Is there a gap in a four-state chain with the moves 02 ↔ 33, 03 ↔ 32, 10 ↔ 12 and 21 ↔ 23?

Each site of an infinite chain has the states |0⟩, |1⟩, |2⟩, |3⟩, and H = Σhᵢ, where hᵢ acts on 2 consecutive sites as 2P₁ + 2P₂ + P₃ + P₄ + (1/2)P₅, with orthogonal projectors on
P₁: 2|02⟩ − 3|33⟩
P₂: |03⟩ − |32⟩
P₃: |10⟩ − 2|12⟩
P₄: 2|21⟩ − |23⟩
P₅: the span of |01⟩, |11⟩
Bound Δ, the infimum of the positive spectrum over all finite defects and domain walls between zero-energy states.

Lower bounds on the levels εₘ are rounded down.

Up to period 3, the repeating patterns on which no term acts are 0, 2 and 13.

On 3 sites, h₁+h₂ splits the strings on which it acts into connected classes. Those with the lowest nonzero levels are:
001 (and 5 more with this spectrum): 1/2
002 031 033 321 323: [[40,0,−60,0,0], [0,65,0,−65,0], [−60,0,155,0,−65], [0,−65,0,117,−26], [0,0,−65,−26,78]]/65, characteristic polynomial x(65x⁴ − 455x³ + 1015x² − 770x + 152), eigenvalues 0, 0.302, 0.954, 2.50, 3.24
010 012 (and 1 more with this spectrum): [[7,−4], [−4,13]]/10, eigenvalues 1/2, 3/2
021 023 302 331 333: [[92,−26,0,−60,0], [−26,53,0,0,−60], [0,0,40,0,−60], [−60,0,0,90,0], [0,−60,−60,0,180]]/65, eigenvalues 0, 0.394, 0.834, 2.36, 3.41
101 103 121 123 132: [[7,0,−4,0,0], [0,12,0,−4,−10], [−4,0,16,−4,0], [0,−4,−4,10,0], [0,−10,0,0,10]]/10, characteristic polynomial 250x⁵ − 1375x⁴ + 2600x³ − 1950x² + 491x − 4, eigenvalues 0.00843, 0.507, 0.906, 1.87, …
203 210 212 230 232: [[5,0,0,0,−5], [0,5,−2,−2,0], [0,−2,8,0,−2], [0,−2,0,1,0], [−5,0,−2,0,6]]/5, characteristic polynomial x(125x⁴ − 625x³ + 1000x² − 525x + 29), eigenvalues 0, 0.0624, 0.962, 1.70, 2.28
211 231: [[13,−4], [−4,2]]/10, characteristic polynomial 10x² − 15x + 1, eigenvalues (15 − √185)/20, (15 + √185)/20

Lower bounds. Let εₘ be the least nonzero level of m consecutive terms with open ends. Terms more than 1 apart commute, so their products are ≥ 0, and ‖h‖ ≤ 2. Squaring the block and adding its translates, as Knabe did, then gives Δ ≥ (mεₘ − 2)/(m − 1), which no length below makes positive. A semidefinite program also looks for a γ for which H² − γH splits into positive m-term pieces and positive distant products, so Δ ≥ γ.
m | largest matrix | εₘ ≥ | in the class of | unknowns in the program | γ | seconds
2 | 5 | 0.00842 | 101 | 6 | fails (≈ −0.93) | 0.03
3 | 14 | 0.00107 | 2002 | 79 | fails (≈ −0.19) | 0.08
4 | 50 | 0.00102 | 20020 | – | not run | 0.09
5 | 190 | 0.00102 | 200200 | – | not run | 0.4

Upper bounds. H maps a finite defect in such patterns only to other shapes and positions of it, and any positive level among these is at least Δ (z is the Bloch phase per step, tried at ±1). A search of hundreds of defects for low levels gave these examples:
- …000 11 000… and …000 112 000… form a closed class, which stays in place. On it 5H = [[6,−2], [−2,9]]. Here the lowest level is 1.
- …000 1 000… and …000 12 000… form a closed class, which stays in place. On it 10H = [[7,−4], [−4,13]]. Here the lowest level is 1/2.
- …000 3 222… only hops, in steps of 1. On it H = 2 − z − z⁻¹. Its rank is 0 at z = 1 but 1 at z = −1. So a band rises continuously from zero, as about 1.0 times the squared change in wave number.

Hence Δ = 0, and no block of any length could give a positive bound.